Using the spin of an open shell in a 2-RDM bound: 5 electrons in 6 orbitals of H₂B···H···CH₂CH₃ with H1 1.86 Å from B and 1.13 Å from C5

The reacting complex H₂B···H···CH₂CH₃, with H1 1.86 Å from B and 1.13 Å from C5, in a straight line. Bond lengths in Å: B–H4 1.16. We keep 5 electrons in 6 localized ROHF/6-31G orbitals of the doublet, and freeze the other 20. Filled in the mean field: 1 = σ(H1–C5), 2 = σ(B–H4). Half filled: 3 = sp(B). Empty: 4 = p(B), 5 = σ*(B–H4), 6 = σ*(H1–C5).

H = Σ h_pq E_pq + ½ Σ (pq|rs)(E_pq E_rs − δ_qr E_ps), where E_pq = a_p†a_q + b_p†b_q, and a and b annihilate up and down electrons. Our bounds are for this finite model, defined by these rounded integrals, with h_pq = h_qp, (pq|rs) = (qp|rs) = (rs|pq) and all others zero. Repulsion integrals under 6 were replaced by their mean field. All energies are in millihartree.
h11 = −2000, h22 = −1985, h33 = −1657, h44 = −1529, h55 = −1156, h66 = −1101, h12 = −30, h13 = −64, h15 = −12, h16 = −138, h23 = −61, h25 = −58, h26 = 20, h35 = −41, h36 = 19, h56 = 28
(11|11) = 650, (11|22) = 201, (11|33) = 326, (11|44) = 233, (11|55) = 208, (11|66) = 620, (22|22) = 628, (22|33) = 373, (22|44) = 411, (22|55) = 584, (22|66) = 218, (33|33) = 482, (33|44) = 418, (33|55) = 386, (33|66) = 342, (44|44) = 481, (44|55) = 415, (44|66) = 251, (55|55) = 589, (55|66) = 226, (66|66) = 637
(13|13) = 41, (16|16) = 151, (23|23) = 31, (24|24) = 39, (25|25) = 136, (34|34) = 39, (35|35) = 33, (36|36) = 42, (45|45) = 28
(11|13) = −68, (11|16) = 44, (11|23) = 27, (11|25) = 24, (11|35) = −7, (11|36) = 63, (11|56) = −6, (22|13) = 41, (22|15) = 6, (22|16) = 21, (22|23) = −26, (22|25) = −48, (22|26) = −8, (22|35) = 42, (22|36) = −60, (33|12) = 7, (33|13) = 50, (33|16) = 37, (33|23) = 33, (33|25) = 64, (33|26) = −12, (33|35) = −9, (33|36) = −55, (44|13) = 49, (44|16) = 28, (44|23) = 13, (44|25) = 72, (44|26) = −10, (44|35) = −6, (44|36) = −66, (55|13) = 44, (55|16) = 22, (55|23) = −27, (55|25) = −55, (55|26) = −6, (55|35) = 30, (55|36) = −62, (66|13) = −53, (66|16) = 58, (66|23) = 27, (66|25) = 29, (66|35) = −8, (66|36) = 57, (66|56) = −6
(13|16) = 35, (13|25) = 10, (13|36) = −32, (14|34) = 8, (15|35) = 6, (16|23) = 6, (16|36) = −27, (23|25) = 29, (23|26) = −8, (23|35) = 10, (23|56) = −6, (24|34) = 20, (24|45) = 29, (24|46) = −7, (25|35) = −27, (25|36) = −16, (26|35) = −6, (34|45) = 12, (34|46) = −12, (35|56) = −9

How cheaply can we narrow the window on the energy E of the lowest doublet, and how much comes from its spin alone? The variational 2-RDM (two-electron reduced density matrix) lower bound, or bootstrap, is a semidefinite program. Its unknowns are the one- and two-body moments (expectation values), and it minimizes ⟨H⟩ under conditions that the true state meets. The moments that it finds, the minimizer, need not be those of any state. They can be taken real, and averaged over spin rotations and the changes of orbitals' signs that leave H unchanged. For an open shell, averaging over rotations makes the program smaller but the bound weaker. We start with the sum rules ⟨N⟩ = 5, ⟨E_pq N⟩ = 5⟨E_pq⟩ and ⟨S²⟩ = ¾, and with ⟨O†O⟩ ≥ 0 for every O that removes two electrons (the P condition), adds two (Q) or moves one (G). Our plan from the start is to take the state with Sz = S in place of the average over rotations. In the first step we compare that with some cheap conditions, and then we set a target for the gap. At each later step we try further conditions, going on to larger ones, up to a limit, if none gains much. We shortlist them by their results, and from that list keep the cheapest that meets the target, or else the cheapest that gains at least two thirds as much as the best.

For orbital 1, say, α1 = a1†a1, β1 = b1†b1, α1′ = 1 − α1, n1 = E11, m1 = 2 − n1, q1 = n1 − 1, S1 is its spin, and z1, s1 and d1 project on zero, single and double occupation. A configuration lists the number of electrons in each orbital. The upper bound comes from a trial state, here the lowest doublet eigenvector, at −6250.227. Its main configurations, with their weights rounded down, are 221000 97.7%, 021002 0.65%, 201020 0.64%, 121001 0.23%, 210200 0.22%, 201200 0.13%. Numbers are computed in floating point unless they are called proved. Proved bounds are rounded outwards. Unproved energies and gains can be off by 1 in their last digit, as we round them so that they add up. Working uses the printed numbers, an expectation value given without working uses the unrounded moments, and a 0 may be a small number rounded.

Step 1. P, Q and G give −6254.560, which leaves a gap of 4.333. We show a few of the moments, rounded, in units of 10⁻⁴. We mostly pick ones that differ a lot from the trial state's, or that a test below depends on.
moment | meaning | trial state | minimizer
n4 | electrons in p(B) | 75 | 241
q3 | excess electrons in sp(B) | −17 | −172
m2n4 | holes in σ(B–H4) times electrons in p(B) | 103 | 245
S3·S5 | spin correlation of sp(B) and σ*(B–H4) | −2 | 13
S4·S5 | spin correlation of p(B) and σ*(B–H4) | 0 | 18
S4·S6 | spin correlation of p(B) and σ*(H1–C5) | 0 | 18
E61 | an electron from σ(H1–C5) to σ*(H1–C5) | 6 | 4
Against the trial state, the minimizer changes the terms of H that move no electrons by +5.84. Among the others, it saves most on moving an electron from σ(H1–C5) to σ*(H1–C5) (−1.23), then a pair from σ(B–H4) to p(B) (−1.21), then a pair from σ(B–H4) to σ*(B–H4) (−1.19).

In this step we search separately for inequalities that involve the total spin, and reserve up to two numbered tests for them, even if other kinds of test promise more. To find the other numbered tests, we scan thousands of simple inequalities and equations at the minimizer, and pick a few that it breaks, favouring short ones with a large estimated gain.

(1) While p(B) holds one electron, the other orbitals have spin 0 or 1, to make ½ in all. Then S4·S = ½(S² + S4² − (S − S4)²) is ¾ or −¼. So S4·S ≤ ¾ s4.
⟨S4·S⟩ = ⟨¾ s4 + S1·S4 + S2·S4 + S3·S4 + S4·S5 + S4·S6⟩ = ¾(89) + 8 + 5 + 9 + 18 + 18 ≈ 125
⟨¾ s4 − S4·S⟩ = ¾(89) − 125 ≈ −58, which is impossible. The trial state gives 0.

(2) Let T = S4 + S5, the spin of p(B) and σ*(B–H4), and R = S − T. They must couple to spin ½, so T·S = ½(S² + T² − R²) is 0 if T² = 0, and otherwise has these ranges: T² = ¾, −¼ to ¾; T² = 2, −½ to 1. So T² − T·S ≥ 0.
⟨T·R⟩ = ⟨S1·S4 + S2·S4 + S3·S4 + S4·S6 + S1·S5 + S2·S5 + S3·S5 + S5·S6⟩ = 8 + 5 + 9 + 18 + 2 + (−1) + 13 + 4 = 58
With T·S = T² + T·R, ⟨T² − T·S⟩ = ⟨−T·R⟩ = −58, which is impossible. The trial state gives 2.4.

(3) An odd number of electrons in σ(B–H4), p(B) and σ*(B–H4) leaves a net spin. With Y = m2 − n4 − n5 + 1 and T = S2 − S4 + S5, Y + 2Tz is odd, so its square is at least 1, and averaging over rotations gives 3Y² + 4T² ≥ 3.
⟨Y²⟩ = ⟨1 + 3 m2 − n4 − n5 + 2 z2 + 2 d4 + 2 d5 − 2 m2n4 − 2 m2n5 + 2 n4n5⟩ = 10000 + 3(238) − 241 − 184 + 2(115) + 2(76) + 2(85) − 2(245) − 2(365) + 2(80) = 9781
⟨T²⟩ = ⟨¾ s2 + ¾ s4 + ¾ s5 − 2 S2·S4 + 2 S2·S5 − 2 S4·S5⟩ = ¾(8) + ¾(89) + ¾(14) − 2(5) + 2(−1) − 2(18) ≈ 35
⟨3Y² + 4T² − 3⟩ = 3(9781) + 4(35) − 30000 = −517, which is impossible. The trial state gives 112.

Erdahl's T1 condition is ⟨O†O + OO†⟩ ≥ 0 for any sum O of products of three annihilators. The three-body terms cancel. T2 is like T1, but for products of a creator followed by two annihilators. Braces limit O to some orbitals. Three sets in braces give the orbitals for each of O's three factors. Doublet or quartet limits O to that spin. We can ask that a few orbitals have a positive reduced density matrix, with only the electron numbers and spins that the other orbitals can complete. Its higher moments are new unknowns, shared with any other condition on those orbitals.
A condition's cost is its number of Lagrange multipliers: one for an equation or inequality, and r(r + 1)/2 for each spin block with r rows, which makes 2034 for P, Q and G. Its least eigenvalue is that of its matrix at the current minimizer, in the moments' units, with a row for each distinct product of operators. Its gain is the rise in the bound when we add it and solve again. A density matrix has a row for each allowed state. Higher moments are chosen to make the least eigenvalue as large as possible, even where kept conditions share them.
Instead of averaging over rotations, we can take the member |ψ⟩ of the multiplet with Sz = S. Its up and down moments are then separate unknowns, the sum rules say that N↑ − 3, N↓ − 2 and S₊ = Σ a_p†b_p annihilate it, and each block has one change in Sz instead of one spin.
To search for good orbitals for a type of condition, we estimate the gains of many choices, solve with up to three of the most promising, and list the best. Other candidates may just take the orbitals of a numbered test. In all we solve with 16 conditions, and list 11.
condition | cost | least eigenvalue | gain
(2) alone | 1 | – | 0.225
(1) alone | 1 | – | 0.252
(1) for every choice of orbitals | 6 | – | 0.437
(2) for every choice of orbitals | 15 | – | 0.536
(3) for every choice of orbitals | 60 | – | 0.489
density matrix of {2,4,5} | 104 | −2.1 | 0.729
T1 on {2,3,5}{2,4,5}{3,4,6} | 583 | −36 | 0.994
T2 on {1,2,3,6}†{1,6}{1,3,6} | 606 | −31 | 1.000
density matrix of {2,3,4,5} | 846 | −1.5 | 2.178
quartet T2 on {1,2,3,5,6} | 1275 | −33 | 1.518
P, Q and G for Sz = S | 5772 | – | 3.261
Taking Sz = S gains most in this table, but we put a low cap on the others' cost. Adding all of T1 instead would gain 2.653 at a cost of 2695. As planned, we take Sz = S from now on, and the gap falls to 1.072. We set a target of 0.07.

Step 2. The unit is now 10⁻⁵.
moment | meaning | trial state | minimizer
m1m2 | holes in σ(H1–C5) times holes in σ(B–H4) | 46 | 879
m2n5 | holes in σ(B–H4) times electrons in σ*(B–H4) | 2872 | 3124
α3 − β3 | spin density of sp(B) | 99153 | 98765
α4 − β4 | spin density of p(B) | 0 | 297
E52E63 | electrons from σ(B–H4) to σ*(B–H4) and from sp(B) to σ*(H1–C5) | 1284 | 2500

The negative eigenvalues of the whole T1 matrix, over spin orbitals, add up to −2568 in those units, with most weight on products of the orbitals 136 (14%), 245 (12%), 225 (8%) and 235 (6%). Those of T2 add up to −15624, led by 3†25 (4%), 5†25 (3%), 2†25 (3%) and 4†25 (3%).

(4) This tests the amplitude for moving a pair from σ(B–H4) to p(B) with the T1 operators u = a2b2a5 and v = a4b4a5, writing (u,v) for ⟨u†v + vu†⟩.
(u,u) = ⟨α2β2α5 + α2′β2′α5′⟩ = ⟨α5 + α2′β2′ − α2′α5 − β2′α5⟩ = 850 + 918 − 834 − 839 = 95
(v,v) = ⟨α4β4α5 + α4′β4′α5′⟩ = ⟨1 − α4 − β4 − α5 + α4β4 + α4α5 + β4α5⟩ = 100000 − 748 − 451 − 850 + 448 + 164 + 91 = 98654
(u,v) = ⟨a4†b4†b2a2⟩ = −4173
For O = 20u + v, (O,O) = 400(95) + 98654 + 40(−4173) = −30266, which is impossible. The trial state gives 7409.

(5) In a doublet, the spins of σ(B–H4) and σ*(B–H4) are correlated equally along every axis, since 3 S2z S5z − S2·S5 has spin 2, which can't couple ½ to ½.
⟨3 S2z S5z − S2·S5⟩ = ⟨−½ α2′α5 + ½ β2′α5 + ½ α2′β5 + a2†b5†b2a5 − ½ β2′β5⟩ = −½(834) + ½(839) + ½(704) + (−4) − ½(748) = −23.5, which is impossible.

Spin-resolved P, Q and G count only the part of O|ψ⟩ whose spin equals its Sz = M ≥ 0. With O′ = [S₊, O] and O″ = [S₊, O′], its squared norm is ⟨O†O⟩ − ⟨O′†O′⟩/(2M + 2) + ⟨O″†O″⟩/(2(2M + 2)(2M + 3)). The quadrupole sum rules say that all two-body operators of spin 2 have zero expectation in a doublet.
We solve with 14 conditions, and list 10.
condition | cost | least eigenvalue | gain
(4) with any coefficients | 3 | −81 | 0.152
T1 on {2,4,5} | 92 | −81 | 0.180
T2 on {3,5} | 116 | −35 | 0.001
quadrupole sum rules | 120 | – | 0.205
density matrix of {2,3,5} | 218 | – | 0.271
T2 on {1,3,5,6}†{2,5}{2,5} | 440 | −109 | 0.087
spin-resolved P | 786 | −61 | 0.048
spin-resolved Q | 786 | −33 | 0.023
density matrices of {1,3,6}, {2,3,4}, {2,3,5} and {2,4,5} | 872 | – | 0.659
spin-resolved G | 3294 | −115 | 0.306
We keep the density matrices of {1,3,6}, {2,3,4}, {2,3,5} and {2,4,5}, and the gap falls to 0.413.

Step 3.
moment | meaning | trial state | minimizer
d4 | p(B) doubly occupied | 377 | 406
m1m2 | holes in σ(H1–C5) times holes in σ(B–H4) | 46 | 768
α3 − β3 | spin density of sp(B) | 99153 | 99069
α4 − β4 | spin density of p(B) | 0 | 45
E62E53 | electrons from σ(B–H4) to σ*(H1–C5) and from sp(B) to σ*(B–H4) | −45 | 461

The negative eigenvalues of T1 add up to −1182, led by 134 (19%), 256 (9%), 136 (9%) and 156 (7%). Those of T2 add up to −6179, led by 2†16 (5%), 6†16 (4%), 6†34 (4%) and 4†14 (3%).

(6) X = β1′ + α4 − β4 takes integer values, so X(X − 1) ≥ 0.
⟨½X(X − 1)⟩ = ⟨β4 + β1′α4 − β1′β4 − α4β4⟩ = 409 + 113 − 181 − 406 = −65, which is impossible. The trial state gives 0.

(7) In a doublet, the spins of sp(B) and p(B) are correlated equally along every axis, since S3·S4 − 3 S3z S4z has spin 2, which can't couple ½ to ½.
⟨S3·S4 − 3 S3z S4z⟩ = ⟨−½ α3α4 + ½ β3α4 + ½ α3β4 − a3†b4†b3a4 − ½ β3β4⟩ = −½(150) + ½(21) + ½(145) − 0 − ½(23) = −3.5, which is impossible.

We solve with 21 conditions, and list 12. From a long list like this one we also drop some at random, but never the best of all.
condition | cost | least eigenvalue | gain
(6) alone | 1 | – | 0.002
(6) for every choice of orbitals | 30 | – | 0.002
T2 on {1,4} | 116 | −66 | 0.002
quadrupole sum rules | 120 | – | 0.055
density matrix of {3,5,6} | 218 | – | 0.054
spin-resolved Q | 786 | −5.1 | 0.006
spin-resolved P | 786 | −9.8 | 0.014
density matrices of {1,4,6}, {2,4,6}, {3,5,6} and {4,5,6} | 872 | – | 0.085
T2 on {2,5}†{1,5}{2,3,6} | 1488 | −25 | 0.021
T1 on {1,2,3,5,6} | 2660 | −59 | 0.160
spin-resolved G | 3294 | −33 | 0.048
T2 on {2,5}†{1,2,6}{1,3,5,6} | 3764 | −42 | 0.061
We keep T1 on {1,2,3,5,6}, and the gap falls to 0.253.

Step 4.
moment | meaning | trial state | minimizer
m1m2 | holes in σ(H1–C5) times holes in σ(B–H4) | 46 | 449
m1n4 | holes in σ(H1–C5) times electrons in p(B) | 29 | 387
α3 − β3 | spin density of sp(B) | 99153 | 99085
α4 − β4 | spin density of p(B) | 0 | 43
E62E53 | electrons from σ(B–H4) to σ*(H1–C5) and from sp(B) to σ*(B–H4) | −45 | 254
Against the trial state, the minimizer changes the terms of H that move no electrons by +0.540. Among the others, it saves most on moving two electrons from σ(B–H4) and sp(B) to σ*(B–H4) and σ*(H1–C5) (−0.123), then two electrons from σ(H1–C5) and sp(B) to p(B) (−0.071), then a pair from σ(H1–C5) to σ*(H1–C5) (−0.071).

The negative eigenvalues of T1 add up to −385, led by 134 (33%), 124 (14%), 234 (11%) and 146 (9%). Those of T2 add up to −2834, led by 4†14 (7%), 4†46 (7%), 6†16 (5%) and 6†34 (5%).

(8) In a doublet, the spins of σ(H1–C5) and sp(B) are correlated equally along every axis, since 3 S1z S3z − S1·S3 has spin 2, which can't couple ½ to ½.
⟨3 S1z S3z − S1·S3⟩ = ⟨−½ α1′α3 + ½ β1′α3 + ½ α1′β3 + a1†b3†b1a3 − ½ β1′β3⟩ = −3, which is impossible.

(9) This tests the amplitude for moving an electron from σ(B–H4) to sp(B) with the T1 operators u = a1a3b4 and v = a1a2b4.
(u,u) = ⟨α1α3β4 + α1′α3′β4′⟩ = ⟨α1′ − α1′α3 − α1′β4 + α3β4⟩ = 794 − 782 − 116 + 145 = 41
(v,v) = ⟨α1α2β4 + α1′α2′β4′⟩ = ⟨β4 + α1′α2′ − α1′β4 − α2′β4⟩ = 411 + 63 − 116 − 162 = 196
(u,v) = ⟨−a3†a2α1′ + a3†a2β4⟩ = −0 + (−176) = −176
For O = 3u + 2v, (O,O) = 9(41) + 4(196) + 12(−176) = −959, which is impossible. The trial state gives 85.

T2′ extends T2 by letting each of its two squares add its own single annihilators, on any of the same orbitals, to O.
We solve with 16 conditions, and list 12.
condition | cost | least eigenvalue | gain
(9) with any coefficients | 3 | −75 | 0.006
T1 on {1}{4}{2,3} | 48 | −75 | 0.006
quadrupole sum rules | 120 | – | 0.045
density matrix of {1,2,4} | 218 | – | 0.012
spin-resolved P | 786 | −16 | 0.009
spin-resolved Q | 786 | −1.5 | 0.001
density matrices of {1,4,6}, {2,4,6}, {3,5,6} and {4,5,6} | 872 | – | 0.048
T2 on {4}†{4,5}{1,2,3,4,6} | 902 | −84 | 0.019
T2 on {1,2,4} | 1422 | −84 | 0.009
spin-resolved G | 3294 | −29 | 0.034
T2′ on {2,4}†{2,4,6}{1,3,4,5,6} | 8432 | −84 | 0.021
all of T1 | 8610 | −111 | 0.123
We keep all of T1, and the gap falls to 0.130.

Step 5. The unit is now 10⁻⁶.
moment | meaning | trial state | minimizer
d5 | σ*(B–H4) doubly occupied | 6953 | 6989
m1m2 | holes in σ(H1–C5) times holes in σ(B–H4) | 461 | 1624
α3 − β3 | spin density of sp(B) | 991532 | 991169
α4 − β4 | spin density of p(B) | 0 | 259
E62E53 | electrons from σ(B–H4) to σ*(H1–C5) and from sp(B) to σ*(B–H4) | −453 | 1563

The whole T1 matrix has hardly any negative part. The negative eigenvalues of T2 add up to −5977, led by 5†25 (6%), 6†16 (5%), 3†16 (4%) and 6†36 (4%).

(10) In a doublet, the spins of σ(H1–C5) and σ*(H1–C5) are correlated equally along every axis, since 3 S1z S6z − S1·S6 has spin 2, which can't couple ½ to ½.
⟨3 S1z S6z − S1·S6⟩ = ⟨−½ α1′α6 + ½ β1′α6 + ½ α1′β6 + a1†b6†b1a6 − ½ β1′β6⟩ = −½(7880) + ½(9380) + ½(6709) + (−378) − ½(7491) = −19, which is impossible.

(11) This tests the amplitude for moving an electron from σ(B–H4) to σ*(B–H4) with the T2 operators u = b5†a2a5, v = b6†a5a6, w = b3†a3a5 and x = b6†a3a5.
(u,u) = ⟨α2α5β5′ + α2′α5′β5⟩ = ⟨α5 − α2′α5 + α2′β5 − α5β5⟩ = 204
(v,v) = ⟨α5α6β6′ + α5′α6′β6⟩ = ⟨β6 + α5α6 − α5β6 − α6β6⟩ = 499
(w,w) = ⟨α3β3′α5 + α3′β3α5′⟩ = ⟨β3 − α3β3 + α3α5 − β3α5⟩ = 8070
(x,x) = ⟨α3α5β6′ + α3′α5′β6⟩ = ⟨β6 + α3α5 − α3β6 − α5β6⟩ = 7383
(u,v) = ⟨a6†b5†b6a2⟩ = 9
(u,w) = ⟨−a3†b5†b3a2⟩ = 1157
(u,x) = ⟨−a3†b5†b6a2⟩ = −462
(v,w) = ⟨a3†b6†b3a6⟩ = 819
(v,x) = ⟨−a6†a3α5 + a6†a3β6⟩ = 313
(w,x) = ⟨b6†b3 − b6†b3α3 − b6†b3α5⟩ = 732
For O = 17u + 4v − 3w + x, (O,O) = 289(204) + 16(499) + 9(8070) + 7383 + 136(9) − 102(1157) + 34(−462) − 24(819) + 8(313) − 6(732) = −7089, which is impossible. The trial state gives 3259. Mixing in 7089/10348 ≈ 69% of the trial state would repair it, so alone it can close at most that much of the gap.

We solve with 12 conditions, and list 10.
condition | cost | least eigenvalue | gain
(11) alone | 1 | – | 0.003
quadrupole sum rules | 120 | – | 0.019
density matrix of {2,5,6} | 218 | – | 0.002
spin-resolved P | 786 | −34 | 0.005
spin-resolved Q | 786 | −1.4 | 0.000
T2 on {3,5,6}†{5}{2,3,6} | 846 | −51 | 0.005
density matrices of {1,2,3}, {1,2,5}, {2,5,6} and {3,4,6} | 872 | – | 0.010
T1 on {1,2,3,4,5} | 2660 | 4.0 | 0.000
spin-resolved G | 3294 | −43 | 0.016
T2′ on {2,3,5,6}†{2,3,5,6}{1,2,3,5,6} | 23102 | −178 | 0.093
We keep T2′ on {2,3,5,6}†{2,3,5,6}{1,2,3,5,6}, and the gap falls to 0.037.

That meets the target. All three spin-resolved conditions and the quadrupole sum rules, in place of our additions, would leave 0.606. Leaving out each addition in turn would lose 0.004, 0.000, 0.032 and 0.093. So all of T1, the costliest that the target can spare, could now be dropped, which would save 8610 and leave a gap of 0.069. For comparison, P, Q and G for Sz = S would leave 0.270 with all of T1 at a cost of 8610, or 0.004 with all of T2′ at a cost of 109632.

For the conditions that we kept, the Lagrange multipliers write H as a constant plus terms with nonnegative expectation values (a sum-of-squares certificate, too long to print). Rounding them and the trial state, checking in exact arithmetic and rounding the result outwards proves −6250.265 ≤ E ≤ −6250.227.
Evaluating the certificate in the trial state shows where the remaining gap is, rounded so as to add up: 0.004 in P, 0.007 in G, 0.003 in the density matrices of {1,3,6}, {2,3,4}, {2,3,5} and {2,4,5}, 0.010 in all of T1 and 0.013 in T2′ on {2,3,5,6}†{2,3,5,6}{1,2,3,5,6}. The other conditions have under 0.001 each.